Glauber dynamics of a lattice gas on the diamond chain

Every site of the diamond chain (each hub site has 4 slanted bonds; each side site has 2 slanted bonds and 1 vertical bond) has a particle (●) or none (○). A configuration's weight has a factor 1/3 per slanted bond with both ends occupied, 1/4 per vertical bond with both ends occupied and 1/5 per particle on hub sites. At rate 1 each site is redrawn given the rest. Bound the generator's least nonzero decay rate Δ, for all large periodic systems whose length is a multiple of 6 cells.

All bounds and ranges are rounded outwards (lower limits down, upper ones up). The percentage width comes from the printed bounds.

Dobrushin's bound. A one-site difference between two coupled copies heals at rate 1. It spreads to a neighbour no faster than its influence, the total variation by which it changes that neighbour's law. So Δ ≥ 1 − Σ influence. Throughout, outside neighbours are treated as independent, even if shared or adjacent, which only adds cases. A site's law, as one neighbour (the partner) changes, with one row for each value of its odds:
other neighbours | odds ●:○ without the partner | P(●) if the partner is ●, ○ | influence
hub site, slanted bond:
slanted ●●● | 1:135 | 1/406, 1/136 | 135/27608
slanted ●●○ | 1:45 | 1/136, 1/46 | 45/3128
slanted ●○○ | 1:15 | 1/46, 1/16 | 15/368
slanted ○○○ | 1:5 | 1/16, 1/6 | 5/48
side site, slanted bond:
slanted ●, vertical ● | 1:12 | 1/37, 1/13 | 24/481
slanted ●, vertical ○ | 1:3 | 1/10, 1/4 | 3/20
slanted ○, vertical ● | 1:4 | 1/13, 1/5 | 8/65
slanted ○, vertical ○ | 1:1 | 1/4, 1/2 | 1/4
side site, vertical bond:
slanted ●● | 1:9 | 1/37, 1/10 | 27/370
slanted ●○ | 1:3 | 1/13, 1/4 | 9/52
slanted ○○ | 1:1 | 1/5, 1/2 | 3/10
Here weighting hub and side sites 5:3 multiplies each term by the neighbour's weight over the site's, and 1 − max((12/5)·1/4, (10/3)·5/48 + 1·0.3) gives Δ ≥ 127/360.

Pairs. Minus the generator is a sum H of projectors hₓ = 1 − (conditional average over site x), which commute unless adjacent, so H² ≥ H + Σ{h,h′} over bonds. Also {h,h′} ≥ −c(th + h′/t) for any t > 0, with c the two sites' maximal correlation given the rest. The largest distinct values:
bond | their odds without each other | joint weights | c²
slanted | 1:15, 1:1 | [[1,3], [45,45]] | 90²/(4·90·46·48) = 15/1472
slanted | 1:5, 1:3 | [[1,9], [15,45]] | 90²/(10·60·16·54) = 1/64
slanted | 1:5, 1:4 | [[1,12], [15,60]] | 120²/(13·75·16·72) = 1/78
slanted | 1:5, 1:1 | [[1,3], [15,15]] | 30²/(4·30·16·18) = 5/192
vertical | 1:9, 1:1 | [[1,4], [36,36]] | 108²/(5·72·37·40) = 81/3700
vertical | 1:3, 1:3 | [[1,12], [12,36]] | 108²/(13·48·13·48) = 81/2704
vertical | 1:3, 1:1 | [[1,4], [12,12]] | 36²/(5·24·13·16) = 27/520
vertical | 1:1, 1:1 | [[1,4], [4,4]] | 12²/(5·8·5·8) = 9/100
So c ≤ 0.1614 on slanted bonds and 0.3 on vertical bonds. Then 1 − max(4·0.1614, 2·0.1614 + 1·0.3) gives Δ ≥ 0.3544.

The coefficient of h may depend on the other sites, which h leaves alone. An exact check shows {h,h′} + ah + a′h′ ≥ 0 with these a, listed by the site's odds without its partner, for partner ●, ○:
hub site, slanted bond: 1:135 → 0.13, 0.01; 1:45 → 0.18, 0.02; 1:15 → 0.25, 0.05; 1:5 → 0.38, 0.13
side site, slanted bond: 1:12 → −0.13, 0.06; 1:3 → 0.24, 0.09; 1:4 → 0.24, 0.08; 1:1 → 0.26, 0.13
side site, vertical bond: 1:9 → 0.79, 0.06; 1:3 → 0.23, 0.17; 1:1 → 0.37, 0.28
Over its bonds, a site's a add up, for example, to 0.01 + 3·0.18 = 0.55 amid slanted ●●●○ (hub); 2·0.02 + 2·0.25 = 0.54 amid slanted ●●○○ (hub); 3·0.05 + 0.38 = 0.53 amid slanted ●○○○ (hub); 4·0.13 = 0.52 amid slanted ○○○○ (hub); 0.06 + 0.24 + 0.23 = 0.53 amid slanted ●○, vertical ● (side); 0.09 + 0.26 + 0.17 = 0.52 amid slanted ●○, vertical ○ (side); 2·0.08 + 0.37 = 0.53 amid slanted ○○, vertical ● (side); 2·0.13 + 0.28 = 0.54 amid slanted ○○, vertical ○ (side). The largest possible sum is 0.55, so Δ ≥ 0.45.

Clusters. A semidefinite program shares the products in H² among the bonds and the connected sets of k sites, so that each set's Σb{h,h′} + Σah is ≥ 0 for every boundary. Then Δ ≥ 1 − Σa, summed over the sets that contain a site.
k | shapes | boundary cases | Δ ≥ (each a constant) | Δ ≥ (each a depends on the neighbours) | unknowns in the latter | seconds
2 | 2 | 22 | 0.369 | 0.483 | 22 | 0.02
3 | 3 | 81 | 0.691 | 0.702 | 76 | 0.1
4 | 3 | 148 | 0.701 | 0.7038 | 114 | 1
5 | 5 | 364 | 0.7034 | 0.7075 | 189 | 20
Without the positive products of non-neighbours, k = 5 gives 0.7047.

Upper bound. Δ ≤ ⟨H²⟩/⟨H⟩ for any test function. Take Σεₓuₓ, with u = 1, 0 on ●, ○ and ε having phases in multiples of π/3 whose differences have mean cosine 0 on slanted bonds and −1 on vertical bonds (averaging over the pattern's symmetric images gives every such bond that mean), of size 1:4 on hub and side sites. With dₓ = hₓuₓ, the ratio is 1 + 2Σ_bonds Re(ε*ε′)⟨dd′⟩/Σ_sites |ε|²⟨d²⟩. Each average lies between its extremes over all boundary conditions of a surrounding patch:
patch | ⟨d²⟩ hub | ⟨d²⟩ side | ⟨dd′⟩ slanted | ⟨dd′⟩ vertical | Δ ≤
6 sites (0.01 s) | 0.047 to 0.0645 | 0.206 to 0.213 | 0.0102 to 0.0138 | 0.0585 to 0.0624 | 0.728
10 sites (0.01 s) | 0.048 to 0.0495 | 0.2095 to 0.2098 | 0.0103 to 0.0107 | 0.0607 to 0.0609 | 0.7128
14 sites (0.03 s) | 0.04853 to 0.04859 | 0.2096 to 0.20965 | 0.010474 to 0.010482 | 0.06074 to 0.06077 | 0.7124
20 sites (0.6 s) | 0.048555 to 0.048557 | 0.209637 to 0.209639 | 0.010478 to 0.010479 | 0.060764 to 0.060765 | 0.7123
Per cell, the last is 1 + (−32·0.060764)/(0.048557 + 32·0.209639). So 0.7075 ≤ Δ ≤ 0.7123, a width of 0.67% of the upper bound.